Bounds on the spread of a 2bu hole in trans-diazene

trans-Diazene, HNNH, is a chain H–N–N–H with dihedral angle τ (0° is cis), with its middle bond along z, lying in the yz plane when planar. It has N–H = 1.04 Å, N–N = 1.24 Å, ∠HNN = 107° and τ = 180°. Ĥ is the Coulomb Hamiltonian of 10 electrons (6 more are frozen) in 9 orbitals: 2bu² 3ag² 3bu² 1au² 4ag² of Hartree–Fock (RHF) in cc-pVDZ, and the 4 virtual combinations closest to the STO-3G space. Its rounded integrals define a finite-basis problem, not the continuum one. Energies are in eV, with totals counted from E(RHF) = −110.007 Eh. The Fock levels are 2bu −25.25 (70% on N), 3ag −17.95 (73% on N), 3bu −17.43 (95% on N), 1au −13.89 (100% on N), 4ag −10.83 (87% on N), 1bg 5.82 (100% on N), 4bu 14.36 (65% on H), 5ag 16.35 (51% on H) and 5bu 22.33 (100% on N). Percentages are uncertified weights of orbitals on sets of like atoms and, below, of vectors in excitations i → a of the RHF determinant (only the largest are listed).

ψ is the lowest of 1402 ¹Ag states (in C₂h). An electron is suddenly removed from 2bu. Bound the probability F(t) that the ion is left less than t above ψ, from k Lanczos steps on the normalized hole state. Their diagonal and off-diagonal elements a_k and b_k are fixed by its first 2k energy moments (ψ comes from an untimed, verified diagonalization). Bounds are rounded outwards. Widths are taken from the printed bounds; other table entries, intermediate steps and diagnostics use unrounded values.

The 2bu spin orbital has occupation 0.9913, and its hole spreads over 2264 ²Bu states with mean a₁ = 25.670, against Koopmans' 25.25. The variance, b₁² = 5.039², is 30% 3ag 1au → 1bg, 14% 3ag² → 5bu and 12% 2bu 3ag → 5ag. By Cantelli, F(18) ≤ 5.039²/(5.039² + 7.670²) ≈ 0.302 and F(42) ≥ 16.330²/(5.039² + 16.330²) > 0.912.

With a₂ = 43.492 and b₂ = 13.376, the orthonormal polynomials at t = 30 are p₁ = 4.330/5.039 = 0.8593 and p₂ = (−13.492×0.8593 − 5.039)/13.376 = −1.2435. So a line at 30 can hold at most 1/(1 + 0.8593² + 1.2435²) ≈ 0.305. It does so when the Lanczos matrix is extended to 3×3 with the diagonal element 30 − 13.376×0.8593/(−1.2435) ≈ 39.2, which gives the rounded weights 0.6788 at 23, 0.3045 at 30 and 0.0168 at 55.4. By the Chebyshev–Markov–Stieltjes inequalities, its weight below t, without and with that line, encloses the true one: F(30) is in [0.678, 0.984]. No gap is needed.

The chain goes on with (a, b) = (55.1, 22.9), (63.9, 28.0), …, and 32 steps take 170 ms. The table bounds F(t), and its last row the most that any cell of a fine partition of the energy axis can hold:
t | k = 1 | k = 2 | k = 4 | k = 8 | k = 16 | k = 32
18 | [0, 0.302] | [0, 0.104] | [0, 0.034] | [0, 0.025] | [0.003, 0.008] | [0.005, 0.006]
22 | [0, 0.654] | [0, 0.464] | [0, 0.349] | [0, 0.262] | [0.004, 0.110] | [0.005, 0.007]
24 | [0, 0.902] | [0, 0.893] | [0.003, 0.875] | [0.014, 0.850] | [0.069, 0.813] | [0.406, 0.447]
26 | [0.004, 1] | [0.151, 0.973] | [0.337, 0.942] | [0.473, 0.913] | [0.641, 0.866] | [0.820, 0.834]
28 | [0.175, 1] | [0.489, 0.980] | [0.602, 0.961] | [0.700, 0.935] | [0.762, 0.899] | [0.828, 0.840]
30 | [0.424, 1] | [0.678, 0.984] | [0.724, 0.974] | [0.783, 0.956] | [0.810, 0.938] | [0.831, 0.903]
34 | [0.731, 1] | [0.827, 0.991] | [0.842, 0.987] | [0.869, 0.979] | [0.901, 0.971] | [0.926, 0.958]
42 | [0.912, 1] | [0.916, 1] | [0.938, 0.997] | [0.953, 0.991] | [0.963, 0.984] | [0.969, 0.978]
any one line | ≤ 1 | ≤ 0.96 | ≤ 0.89 | ≤ 0.85 | ≤ 0.77 | ≤ 0.42

Diagonalization (uncertified) finds the main lines 0.40 at 23.08 (38% 2bu hole), 0.39 at 24.77 (43% 3ag 1au → 1bg), 0.052 at 29.81 (55% 3ag 1au → 1bg) and 0.038 at 31.27 (53% 3ag 4ag → 4bu). The widest interval left, at t = 30, is 0.19 eV from the line at 29.81. At k = 32, the moments prove that no state of the ion holds half of the 2bu hole, so the orbital picture fails for it.

For each hole, the same bounds on F at a window's two ends bound the weight in it:
hole | occupation | a₁ | b₁ | k | heaviest Ritz line | window | weight in it
2bu | 0.991 | 25.67 | 5.04 | 32 | 0.408 at 23.08 | 21 to 25 | [0.691, 0.827]
3ag | 0.987 | 18.54 | 5.96 | 32 | 0.949 at 17.31 | 15 to 19 | [0.948, 0.949]
3bu | 0.994 | 17.64 | 6.54 | 32 | 0.682 at 14.90 | 13 to 17 | [0.682, 0.683]
1au | 0.961 | 15.11 | 4.83 | 32 | 0.955 at 14.16 | 12 to 16 | [0.954, 0.956]
4ag | 0.990 | 11.16 | 6.76 | 32 | 0.941 at 9.61 | 8 to 12 | [0.941, 0.942]